Extinction rate of a population with dormancy

Each site of an infinite chain is empty (0) or holds a particle (active, A, or dormant, D). Strings of adjacent sites change as follows:
A → 0 at rate 1
A → D at rate 0.5
D → A at rate 1
A0 → AA and 0A → AA at rate 0.5 each
Bound the gap α above the empty state: the supremum of the rates at which the mean particle number decays exponentially from every finite start.

Bounds are rounded outwards (lower ones down, upper ones up). The percentage width comes from the printed bounds.

Let [w] count the occurrences of a pattern w, with * for any site, and let a prime denote the expected rate of change. Empty sites can be eliminated, as in [A0] = [A] − [AA] − [AD]. Then
[A]′ = −0.5[A] + [D] − [AA] − 0.5[AD] − 0.5[DA]
[D]′ = 0.5[A] − [D]
[AA]′ = [A] − 4[AA] + 0.5[AD] + 0.5[DA] + [A*A] − [AAA] − [ADA]
[AD]′ = 0.5[AA] − 2.5[AD] + [DD] + 0.5[A*D] − 0.5[AAD] − 0.5[ADD]
[DA]′ = 0.5[AA] − 2.5[DA] + [DD] + 0.5[D*A] − 0.5[DAA] − 0.5[DDA]
[DD]′ = 0.5[AD] + 0.5[DA] − 2[DD]

Lower bounds. These equations need not close. It is enough to find a combination F, at least a multiple of the particle number, with F′ ≤ −γF in every finite configuration; then α ≥ γ.
- F = [A] + [D] has F′ = −[AA] − 0.5[AD] − 0.5[DA]. On the configurations A, D, AA, AD, DA, DD, −F′/F is 0, 0, 0.50, 0.25, 0.25, 0. In general −F′ = [AA] + 0.5[AD] + 0.5[DA] ≥ 0, which does not show decay.
- F = 8[A] + 10[D] − 3[AA] − 3[AD] − 3[DA] − 3[DD] = 5[A] + 7[D] + 3[0A] + 3[0D] has F′ = −2[A] − 2[D] + [AA] + 0.5[AD] + 0.5[DA] − 3[A*A] − 1.5[A*D] + 3[AAA] + 1.5[AAD] + 3[ADA] + 1.5[ADD] − 1.5[D*A] + 1.5[DAA] + 1.5[DDA]. On the configurations A, D, AA, AD, DA, DD, −F′/F is 0.25, 0.20, 0.23, 0.23, 0.23, 0.24. In general −F′ − 0.2F = 0.4[A0] + 0.5[AD] + 0.1[DA] + 0.6[DD] + 3[A0A] + 1.5[A0D] + 1.5[D0A] ≥ 0, so α ≥ 0.2.

Upper bounds. Ending the process once its particles span more than 2 sites only speeds the decay. The shapes A, D, AA, AD, DA, DD then have the generator G = [[−2.5,0.5,1,0,0,0], [1,−1,0,0,0,0], [2,0,−4,0.5,0.5,0], [0,1,1,−3,0,0.5], [0,1,1,0,−3,0.5], [0,0,0,1,1,−2]]. The vector f = (2, 4, 2, 3, 3, 4) has −Gf = (1, 2, 1, 1, 1, 2) ≤ 0.500f, so α ≤ 0.500. Widths 1, 2, 3, 5, 7 with f optimized give 0.720, 0.490, 0.364, 0.273, 0.2490 (the last in 2 s).

An F with F′ ≥ −γF likewise gives α ≤ γ. Linear programs over the patterns up to each length, verified in integers, give:
length | α ≥ | α ≤ | seconds
1 | none | 0.500 | 0.3
2 | 0.225 | 0.332 | 0.2
3 | 0.236 | 0.280 | 0.3
4 | 0.238 | 0.259 | 0.7
5 | 0.2392 | 0.2490 | 7

So 0.2392 ≤ α ≤ 0.2490, a width of 3.9% of the upper bound. Of the lengths tried, 2 is the first to prove exponential extinction.